Bounds on the spin states of a linear σ bridge between a t₂g³ ion with an empty e_g orbital and an e_g¹ ion

The cluster has seven orbitals and six electrons, with model parameters in eV:
- ion A: orbitals xz, yz, xy and z² at ε = −7, with z² raised by 1; U = 6, J = 1
- ligand L: orbital z at ε = −3; U = 3
- ion B: orbitals z² and x²−y² at ε = 0, with z² raised by 1; U = 6, J = 1
Each atom has Σ εᵢnᵢ + U Σ nᵢ↑nᵢ↓, plus Kanamori's (U − 5J/2)nᵢnⱼ − 2J Sᵢ·Sⱼ + J(c†ᵢ↑c†ᵢ↓cⱼ↓cⱼ↑ + h.c.) for each pair of its orbitals. The hopping −t Σσ (c†ᵢσ cⱼσ + h.c.) has t = 0.8 for A(z²)–L(z) and B(z²)–L(z).

E(S) is this finite model's lowest energy with total spin S, measured from −15 eV, the rounded minimum without hopping. Which spin is lowest, and how much of the Hilbert space does a proof need?

Bounds are rounded outwards (lower ones down, upper ones up, after a tiny safety margin that can shift even round values). Differences and percentages come from the printed numbers.

Write n(s) for an atom with n electrons and spin s. The atomic multiplets used below are
- A: 3(3/2) at −12; 3(1/2) at −9; 4(2) at −9; 4(1) at −5; 4(0) at −3; 5(3/2) at 3; 5(1/2) at 6
- L: 0(0) at 0; 1(1/2) at −3; 2(0) at −3
- B: 1(1/2) at 0; 2(1) at 4; 2(0) at 6; 3(1/2) at 15

Sort the states of spin S into classes by the multiplet on each atom. If a state's parts have lengths xₖ, then ⟨H⟩ ≥ Σ fₖxₖ² − 2Σ τₖₗxₖxₗ, where fₖ is class k's atomic energy and τₖₗ, for l < k, is the norm of the hopping between two classes. So this comparison matrix's lowest eigenvalue bounds E(S) from below. H also conserves the parity of the electron count in each of {A(z²), L(z), B(z²)}, A(xz), A(yz), A(xy) and B(x²−y²), so each parity sector can have its own matrix, and E(S) is at least the least of their bounds. Numerically a lowest state lies in (even, odd, odd, odd, odd) for S = 1 and 2. There the matrix has 17 classes for S = 1 and 11 classes for S = 2.

class | A L B | f | τ to earlier rows, S = 1 | τ to earlier rows, S = 2 | x² at the bound, S = 1 | true weight
1 | 3(3/2) 2(0) 1(1/2) | 0 | – | – | 0.876 | 0.879
2 | 3(1/2) 2(0) 1(1/2) | 3 | – | no such state | 0.0008 | <10⁻⁵
3 | 4(2) 1(1/2) 1(1/2) | 3 | 0.894 to 1 | 0.894 to 1 | 0.060 | 0.060
4 | 3(3/2) 1(1/2) 2(1) | 4 | 0.980 to 1 | 0.980 to 1 | 0.045 | 0.044
5 | 3(3/2) 1(1/2) 2(0) | 6 | 0.566 to 1 | 0.566 to 1 | 0.007 | 0.007
6 | 3(1/2) 1(1/2) 2(1) | 7 | 0.980 to 2 | – | 0.00003 | <10⁻⁵
7 | 4(1) 1(1/2) 1(1/2) | 7 | 0.693 to 1, 0.980 to 2 | 0.693 to 1 | 0.009 | 0.008
8 | 3(1/2) 1(1/2) 2(0) | 9 | 0.566 to 2 | no such state | <10⁻⁵ | <10⁻⁵
9 | 4(0) 1(1/2) 1(1/2) | 9 | 0.566 to 2 | no such state | <10⁻⁵ | <10⁻⁵
10 | 4(2) 0(0) 2(1) | 10 | 0.800 to 3, 0.800 to 4 | 0.800 to 3, 0.800 to 4 | 0.001 | 0.001
11 | 4(2) 0(0) 2(0) | 12 | no such state | 0.800 to 3, 0.800 to 5 | – | –
12 | 4(1) 0(0) 2(1) | 14 | 0.800 to 4, 0.800 to 6, 0.800 to 7 | 0.800 to 4, 0.800 to 6, 0.800 to 7 | 0.0003 | 0.00006
13 | 4(0) 0(0) 2(1) | 16 | 0.800 to 6, 0.800 to 9 | no such state | <10⁻⁵ | <10⁻⁵
14 | 4(1) 0(0) 2(0) | 16 | 0.800 to 5, 0.800 to 7, 0.800 to 8 | no such state | 0.00007 | 0.00006
15 | 3(3/2) 0(0) 3(1/2) | 18 | 0.980 to 4, 0.566 to 5 | 0.980 to 4, 0.566 to 5 | 0.0002 | 0.0002
16 | 5(3/2) 0(0) 1(1/2) | 18 | 0.894 to 3, 0.693 to 7 | 0.894 to 3, 0.693 to 7 | 0.0002 | 0.0002
17 | 3(1/2) 0(0) 3(1/2) | 21 | 0.980 to 6, 0.566 to 8 | no such state | <10⁻⁵ | <10⁻⁵
18 | 5(1/2) 0(0) 1(1/2) | 21 | 0.980 to 7, 0.566 to 9 | no such state | 0.00002 | <10⁻⁵

With their entries unrounded, the matrices' lowest eigenvalues are at least −0.5766 and −0.5781. Next, keep all states below a cut in f. Alone they give an upper bound. Keeping their coupling to the rest, whose own block is replaced by floors from its comparison matrix, gives a lower bound. For S = 1 the cuts keep 1, 8, 54, 231 and 355 of 588 states. The last row is a verified diagonalization, and the others took 2.0 s in all.

method | E(1) | E(2)
classes by charge alone | ≥ −0.7050 | ≥ −0.7228
classes by multiplet | ≥ −0.5766 | ≥ −0.5781
classes by multiplet and parity | ≥ −0.5766 | ≥ −0.5781
cut at 1 eV | [−0.577, 0.001] | [−0.579, 0.001]
cut at 3 eV | [−0.577, 0.001] | [−0.579, 0.001]
cut at 6 eV | [−0.577, −0.447] | [−0.578, −0.447]
cut at 10 eV | [−0.5694, −0.5489] | [−0.5683, −0.5489]
cut at 16 eV | [−0.5694, −0.5608] | [−0.5683, −0.5607]
all states | [−0.56931, −0.56930] | [−0.56830, −0.56829]

For S = 1 the multiplet bound in the sector shown misses the last row's upper end by 0.0073 eV, or 1.3% of |E(1)|, which measures the gain from hopping. Making the true state's couplings between classes all negative changes nothing, so the slack comes from its parts not attaining the norms and floors. The ground state is a triplet, as the same diagonalization puts the spins not shown at or above 2.459 eV, and the quintet is 1.00 to 1.02 meV higher. Given its upper bound, the rows down to the cut at 10 eV already exclude the other spin shown. Comparing the bounds by multiplet and parity with each other would wrongly favour S = 2.

With every hopping scaled, the bound by multiplet and parity and a numerical eigenvector give these brackets.

factor | E(1) | E(2) | width/|E(1)|
0.25 | [−0.03904, −0.03899] | [−0.03905, −0.03899] | 0.13%
0.5 | [−0.15334, −0.15277] | [−0.15350, −0.15268] | 0.37%
1.5 | [−1.200, −1.170] | [−1.203, −1.167] | 2.6%
2 | [−1.965, −1.893] | [−1.966, −1.887] | 3.8%